Closed-form bounds for a C₂₃H₁₇ radical with four hexagons in the Hubbard model

The molecule is C₂₃H₁₇, with the SMILES [CH2]C=C(c1ccccc1)c1ccc2c(ccc3ccccc32)c1. Its 23 carbons, numbered in that order, have one π orbital each, and the 26 bonds are 1–2–…–9, 10–11–…–22, 3–10, 4–9, 10–23, 13–22, 14–23 and 17–22. The Hamiltonian is H = −t Σ hᵢⱼ + U Σ nᵢ↑nᵢ↓, where hᵢⱼ = Σσ (c†ᵢσ cⱼσ + h.c.) hops along a bond. Here t = 1 and U = 3, so energies are in units of t.

We bracket E₀, the lowest energy of this finite lattice model with 23 π electrons, from the bond graph and its spectrum. Working figures are rounded, while bounds come from interval arithmetic.

Bounds are rounded outwards (lower ones down, upper ones up), and working figures to the nearest. Gaps and percentages come from the printed bounds, and a percentage after “at least” is rounded down.

The graph is bipartite, with the 12 atoms 1, 3, 5, 7, 9, 11, 13, 15, 17, 19, 21 and 23 on one sublattice and 11 on the other, so by Lieb's theorem the ground state has spin 1/2. Its adjacency matrix A has one zero eigenvalue, and the others are ±x, where y = x² solves y¹¹ − 26y¹⁰ + 289y⁹ − … − 359 = 0. So x = 2.46900, 2.26290, 1.96860, 1.68571, 1.48732, 1.24599, 1.13784, 1 (twice), 0.80005 and 0.60576. Dropping the repulsion gives E₀ ≥ −2Σx ≥ −31.327.

Langer and Mattis's bound splits H − 17.25 by spin, into two copies of Tσ + 0.75Σsᵢ(nᵢσ − ½), where Tσ is one spin's hopping and sᵢ = 2nᵢ,−σ − 1 = ±1 is conserved. With s the diagonal matrix of those signs, each is at least −½tr√(A² + 0.5625 − 0.75(As + sA)). Changing sign on one sublattice reverses only the last term, so by concavity it can be dropped:
E₀ ≥ 17.25 − tr√(A² + 0.5625) ≈ 17.25 − 2(2.58040 + 2.38395 + 2.10663 + 1.84503 + 1.66572 + 1.45430 + 1.36278 + 2×1.25000 + 1.09662 + 0.96408) − 0.75 = −19.41902, and the certified bound is E₀ ≥ −19.420.

Counting closed walks avoids the eigenvalues. From tr A² = 52, Jensen's inequality gives E₀ ≥ 17.25 − 23√(52/23 + 0.5625) ≥ −21.397. The graph has 26 bonds, 36 two-bond paths, 51 three-bond paths, seven three-armed stars and four 6-cycles, so tr A⁴ = 2×26 + 4×36 = 196 and tr A⁶ = 2×26 + 12×36 + 6×51 + 12×7 + 12×4 = 922. The Gauss rule with these moments of y = x² has nodes at the roots of 902y² − 5507y + 4764, 1.0434 and 5.0619, with weights 16.0318 and 6.9682. It can only overestimate √(y + 0.5625), whose fourth derivative is negative, so E₀ ≥ −19.592, which recovers 91% of the 1.977 that Jensen lost.

For upper bounds, let the two spins fill the negative levels of −A with opposite staggered potentials ±Δ. At Δ = 0.9, with ω = √(x² + Δ²), each eigenvalue ±x contributes −x²/ω to the hopping energy and Δ/ω to the total staggered moment.

x | eigenvalues | ω | x²/ω | Δ/ω
2.46900 | 2 | 2.6279 | 2.3197 | 0.3425
2.26290 | 2 | 2.4353 | 2.1027 | 0.3696
1.96860 | 2 | 2.1646 | 1.7903 | 0.4158
1.68571 | 2 | 1.9109 | 1.4871 | 0.4710
1.48732 | 2 | 1.7384 | 1.2725 | 0.5177
1.24599 | 2 | 1.5370 | 1.0101 | 0.5856
1.13784 | 2 | 1.4508 | 0.8924 | 0.6203
1.00000 | 4 | 1.3454 | 0.7433 | 0.6689
0.80005 | 2 | 1.2042 | 0.5315 | 0.7474
0.60576 | 2 | 1.0849 | 0.3382 | 0.8296
0.00000 | 1 | 0.9000 | 0.0000 | 1.0000

The hopping energy is −26.4622, and the moment per atom is m = 0.58585. Each atom's double occupancy is (1 − mᵢ²)/4, and uneven moments only lower the total, so this spin-density wave's repulsion is at most 17.25(1 − m²) ≈ 11.3295, and E₀ ≤ −15.132. A self-consistent unrestricted determinant reaches −15.193, with |n↑ − n↓| = 0.78 (1), 0.62 (23), 0.61 (2), 0.60 (15, 16), 0.59 (11, 18), 0.58 (5, 9, 12, 21), 0.57 (7, 20), 0.56 (6, 8, 19), 0.55 (3), 0.48 (4, 10, 13), 0.47 (22) and 0.46 (14, 17) on the atoms in brackets.

A product of singlets puts the six-electron ground state on the hexagons {4, 5, 6, 7, 8, 9}, {10, 11, 12, 13, 14, 23} and {17, 18, 19, 20, 21, 22} (at most −4.4333 each) and the two-electron one on 2–3 and 15–16 (1.5 − √6.25 = −1.0000 each), and leaves one electron on atom 1. The other six bonds average to zero, so E₀ ≤ −15.299.

With the product of singlets, −19.420 ≤ E₀ ≤ −15.299, a gap of 27% of that state's binding energy from separate atoms. A matrix-product state of bond dimension 200 reaches −17.676, so at least 57% of that gap is on the upper side. The ground state is also a trial state at any other U′, with energy E₀ + (U′ − 3)D, where D = Σ⟨nᵢ↑nᵢ↓⟩. Langer and Mattis's bound is −26.392 at U′ = 1 and −13.408 at U′ = 6, so (−13.408 + 17.676)/3 ≤ D ≤ (−17.676 + 26.392)/2. The mean double occupancy D/23 therefore lies between 0.061 and 0.190.